Barta's bound for the XY model on an 8-site fragment of the square lattice

For 8 spins 1/2, H = Σ (SᵢˣSⱼˣ + SᵢʸSⱼʸ) over 8 bonds: 1–2, 2–5, 3–4, 4–5, 5–6, 5–7, 6–8, 7–8. Bound the lowest energy E with total Sᶻ = 0, and the step from E to the lowest energy with Sᶻ = 1.

Bounds are rounded outwards (lower ones down, upper ones up) unless marked “about”, and the stars' minima are rounded down. Errors and the step's range come from the printed bounds.

Rotating the sublattice {1,3,5,8} by π about z (Marshall) makes every exchange element −1/2, so E ≥ min Hψ/ψ for any ψ > 0 on the 70 configurations with 4 spins down. If a counts antiparallel bonds, ψ = 1 has Hψ/ψ = −0.5a. As a is at most 8 and averages 8×2×4×4/(8×7) = 32/7, −4 ≤ E ≤ −2.285.

Take ψ = tᵃ with t = 1.18. Exchanging an antiparallel bond's spins adds −½t^(the change in a) to the diagonal energy. The worst configuration at each a:
a | configurations | down spins of the worst | Hψ/ψ
8 | 2 | {2,4,6,7} | −½(2t⁻¹ + 2t⁻² + 4t⁻⁴) ≥ −2.598
7 | 4 | {2,3,6,7} | −½(t + t⁻¹ + 5t⁻²) ≥ −2.810
6 | 6 | {1,3,6,7} | −½(2t + 2 + 2t⁻²) ≥ −2.899
5 | 24 | {2,3,5,6} | −½(2t² + t + 1 + t⁻¹) ≥ −2.907
4 | 20 | {2,4,5,6} | −½(t⁴ + t² + 2t) ≥ −2.846
3 | 12 | {1,2,5,6} | −½(3t²) ≥ −2.089
2 | 2 | {1,2,3,4} | −½(2t²) ≥ −1.393
So E ≥ −2.907. Raising t worsens the row a = 5, and lowering it a = 6. Numerically, those values of a hold 30% and 21% of the true state's weight.

For comparison, a star of d bonds with Sᶻ = m has its lowest level at −Δ/4 − ½√((d+1)²/4 + (Δ² − 1)m²) if |m| ≤ (d − 1)/2, where Δ = 0 is the zz coupling. Its polarized states, at Δd/4, lie higher. H is the sum of the stars of 2 bonds around {2,4,6,7}, with the minima −½√(1.5² − 1×0.5²), so E ≥ −4×0.708 = −2.832.

The eigenvector certifies −2.63251 ≤ E ≤ −2.63250. Barta's and Rayleigh's bounds, each optimized, with parameters counted after symmetry and errors relative to that upper end:
  tᵃ (1 parameter): −2.899 (10%) and −2.495 (5.2%)
  a factor per bond (4 parameters): −2.665 (1.2%) and −2.6292 (0.13%)
  + pairs at distance 2 (8 parameters): −2.6405 (0.30%) and −2.63238 (0.0046%)
  + all pairs (9 parameters): −2.6362 (0.14%) and −2.63241 (0.0034%)
Rayleigh's best t is about 1.261, and at its unrounded value Barta's bound is about −3.3.

With 3 spins down, such functions give [−2.42, −2.3936]. So by them alone the step lies between −2.42 + 2.63241 = 0.21241 and −2.3936 + 2.6362 = 0.2426. That sector's eigenvector certifies [−2.39472, −2.39471], and the two eigenvectors narrow the difference to [0.23778, 0.2378].